Temple and Schur bounds for Fe₄Mn as a four-armed star

Site 1 is Mn²⁺ (s = 5/2); sites 2, 3, 4, 5 are Fe³⁺ (s = 5/2). H = Σ J Sᵢ·Sⱼ over 4 bonds (model values, cm⁻¹):
J = 10 on 1–2, 1–4
J = 8 on 1–3, 1–5
Bound E(S), the lowest energy of total spin S, and find the ground state's spin.

Bounds are rounded outwards (lower ones down, upper ones up), and the squared elements w and the terms of Schur's sum are rounded up. Errors and differences come from the printed numbers.

With S(…) summing spins, H is H₀ = 8 S₁·S(2,3,4,5) plus V = 2 S₁·S₂ + 2 S₁·S₄. If S(2,5), S(2,4,5) and S(2,3,4,5) have spins a, b and c, H₀ has Kambe's levels ε = −4 c(c+1) + 4 S(S+1) − 35. Piece by piece,
  2 S₁·S(2,4) ≥ −2×(5/2)×(5 + 1) = −30
So V ≥ −30.

By Weyl, a sector's nth level is at least its nth ε − 30; ρ is this bound for n = 2. Its first Kambe state has ⟨H⟩ = η ≥ E, where each bond of V adds J × projection factors × the dot product of the groups it joins. V's squared elements w to other states follow from 6j symbols, and only nonzero ones are listed. Temple gives E ≥ η − Σw/(ρ − η) if η < ρ. The Schur complement gives E ≥ L if L < ρ and Σ w/(ε − 30 − L) ≤ η − L.

S = 15/2, 56 multiplets: (a, b, c) = (5, 15/2, 10) at ε = −220, (4, 13/2, 9) at −140, (5, 13/2, 9) at −140, (5, 15/2, 9) at −140, …
  η = −220 + 2×(1/4)×(−55/2) + 2×(1/4)×(−55/2) = −247.5, and ρ = −170.
  To (4, 13/2, 9) at −140: w = 2²×1575/608 < 10.37
  To (5, 13/2, 9) at −140: w = (2 − 2×2)²×525/608 < 3.454
  To (5, 15/2, 9) at −140: w = (2 + 2)²×525/1216 < 6.908
  Temple: E ≥ −247.5 − 20.732/77.5 ≥ −247.768.
  Schur: L = −247.767 works, as 10.37/77.767 + 3.454/77.767 + 6.908/77.767 ≤ 0.1334 + 0.0445 + 0.0889 = 0.2668 ≤ 0.267.

S = 13/2, 79 multiplets: (a, b, c) = (4, 13/2, 9) at ε = −200, (5, 13/2, 9) at −200, (5, 15/2, 9) at −200, (3, 11/2, 8) at −128, …
  η = −200 + 2×(2/9)×(−25) + 2×(5/18)×(−25) = −225. The lowest ε is degenerate, so Weyl's E ≥ −230 stands.

Diagonalization certifies −247.730714 ≤ E(15/2) ≤ −247.730713. Errors from that upper end, relative to η − E ≈ −247.5 + 247.730713 = 0.230713, with Schur and Ritz keeping the lowest Kambe states exactly:
  Weyl: ≥ −250 (984%)
  Temple: ≥ −247.768 (16%)
  1 state: ≥ −247.767 (16%), ≤ −247.5 (100%)
  4 states: ≥ −247.73086 (0.064%), ≤ −247.7296 (0.48%)
  10 states: ≥ −247.730714 (<0.01%), ≤ −247.730709 (<0.01%)
Second-order perturbation theory, −247.5 − 10.37/80 − 3.454/80 − 6.908/80 ≈ −247.759, is too low by 12% of η − E.

For other spins Weyl gives E(11/2) ≥ −210 from (3, 11/2, 8), E(9/2) ≥ −190 from (2, 9/2, 7), E(17/2) ≥ −182 from (5, 15/2, 10), and no less for the rest. So S = 15/2 is lowest, by between −230 + 247.730713 = 17.730713 and −225 + 247.730714 = 22.730714 cm⁻¹.